Casimir inequalities for the spin-(½, 3/2, 3/2, ½) Heisenberg orthogonal-dimer chain

Each cell n ∈ ℤ has spins aₙ, bₙ, cₙ and dₙ of lengths ½, 3/2, 3/2 and ½ (ħ = 1), and

H = Σₙ [4 (aₙ·bₙ + aₙ·cₙ + bₙ·dₙ + cₙ·dₙ) + bₙ·cₙ + dₙ·aₙ₊₁].

Bound the ground-state energy per cell, e, in exact rationals by adding angular momenta.

Bounds and percentage ranges are rounded outwards (lower ends down, upper ends up), but a fraction's decimal after ≈ is rounded to the nearest. The gap and percentages come from the printed bounds.

Averaged over n, let x = ⟨aₙ·bₙ + aₙ·cₙ + bₙ·dₙ + cₙ·dₙ⟩/4, y = ⟨bₙ·cₙ⟩ and z = ⟨dₙ·aₙ₊₁⟩, so that e = 16x + y + z. A block here is two groups of spins, with one coupling inside each and one between them. The pairs in a group of total length A add up to [A(A + 1) − Σs(s + 1)]/2, and groups of lengths A ≥ B have a scalar product in [−B(A + 1), AB]. A block's lowest level, averaged over its images under the lattice's symmetries, is a linear inequality on the means, and a linear program combines these.

Single bonds give x ≥ −5/4, y ≥ −15/4 and z ≥ −3/4, so e ≥ −20 − 15/4 − 3/4 = −49/2 = −24.5.

Blocks of three spins:
- a₁·(b₁ + c₁) ≥ −½×(3 + 1), so x ≥ −1 (the last optimum had −5/4).
- With b₁ + c₁ of length 0, 1, 2 or 3, 6 a₁·(b₁ + c₁) + b₁·c₁ is at least 0 − 15/4 = −15/4, −6 − 11/4 = −35/4, −9 − 3/4 = −39/4 or −12 + 9/4 = −39/4, so 12x + y ≥ −39/4 (was −75/4).
- d₁·(c₁ + a₂) ≥ −½×(2 + 1), so x + z ≥ −3/2 (was −2).
Then e = 3x + (12x + y) + (x + z) ≥ −3 − 39/4 − 3/2 = −57/4 = −14.25. An optimal point is x = −1, y = 9/4, z = −1/2.

Blocks of four spins:
- d₁·(b₁ + c₁ + a₂) ≥ −½×(7/2 + 1), so 2x + z ≥ −9/4 (was −5/2).
Then e = 2x + (12x + y) + (2x + z) ≥ −2 − 39/4 − 9/4 = −14. An optimal point is x = −1, y = 9/4, z = −1/4. Such blocks of five or six gain nothing in x, y and z alone.

All two-group blocks of up to six among seven consecutive spins (ordered a₁, b₁, c₁, d₁, a₂, …), with 11 unknowns, stay at −14.

From above, take products of blocks in which two groups at full length are coupled to their least total spin. The projection theorem gives the moments, and a bond between blocks has their product. Periods of 1 and 2 cells were searched.
- Single spins, repeated every two cells: point a₁, d₁, b₂, c₂ up and b₁, c₁, a₂, d₂ down. Then x = −3/4, y = 9/4 and z = −1/4, so e ≤ −10.
- Pairs, repeated every two cells: couple b₁ with a₁ to total spin 1, pointing up, so that ⟨a₁·b₁⟩ = −5/4, ⟨bᶻ₁⟩ = 5/4 and ⟨aᶻ₁⟩ = −1/4; likewise c₁ with d₁, pointing up; likewise b₂ with a₂, pointing down; likewise c₂ with d₂, pointing down. Then x = (−4×5/4 − 4×5/16)/8 = −25/32, y = 25/16 and z = −1/16, so e ≤ −11.
- Up to five spins, repeated every two cells: couple b₁ + c₁ (spin 3) with a₁ + d₁ (spin 1) to total spin 2, pointing up, so that, for example, ⟨a₁·b₁⟩ = −1, ⟨bᶻ₁⟩ = 4/3 and ⟨aᶻ₁⟩ = −1/3; likewise b₂ + c₂ with a₂ + d₂, pointing down. Then x = −1, y = 9/4 and z = −1/9, so e ≤ −499/36 ≈ −13.8611.

Numerically, weighted clusters of 9 spins certify e ≥ −13.919 (0.4 s for the best cluster tried), and a matrix-product state of bond dimension 32 certifies e ≤ −13.891 (4 s). The gap between the rational bounds −14 and −499/36 is 0.139, about 1.0% of |e| ≈ 13.891. By the numerical bounds, the rational lower bound's own error is 58 to 79% of that gap.

The matrix-product state has x = −0.99937, y = 2.24994 and z = −0.15194 (uncertified). Its excess over −14 is the sum of each inequality's slack times its multiplier:

inequality | slack | multiplier | product
x ≥ −1 | 0.00063 | 2 | 0.0013
12x + y ≥ −39/4 | 0.00750 | 1 | 0.0075
2x + z ≥ −9/4 | 0.09932 | 1 | 0.0993

These products, from the rounded means, add up to 0.1081.

With coupling J on the y and z bonds, e = 16x + Jy + Jz. Other blocks then matter too:
- With b₁ + c₁ of length 0, 1, 2 or 3, 4 a₁·(b₁ + c₁) + b₁·c₁ is at least 0 − 15/4 = −15/4, −4 − 11/4 = −27/4, −6 − 3/4 = −27/4 or −8 + 9/4 = −23/4, so 8x + y ≥ −27/4.
- (a₁ + b₁ + c₁)² ≥ 3/4 (spin ½ or more) puts its three pairs' sum at or above (3/4 − 3/4 − 2×15/4)/2, so 2x + y ≥ −15/4.

J | optimal x, y, z | e ≥
0 to 8/7 | −1, 9/4, −1/4 | −16 + 2J
8/7 to 2 | −3/4, −3/4, −3/4 | −12 − (3/2)J
2 to 8 | −1/2, −11/4, −3/4 | −8 − (7/2)J
8 to 16 | 0, −15/4, −3/4 | −(9/2)J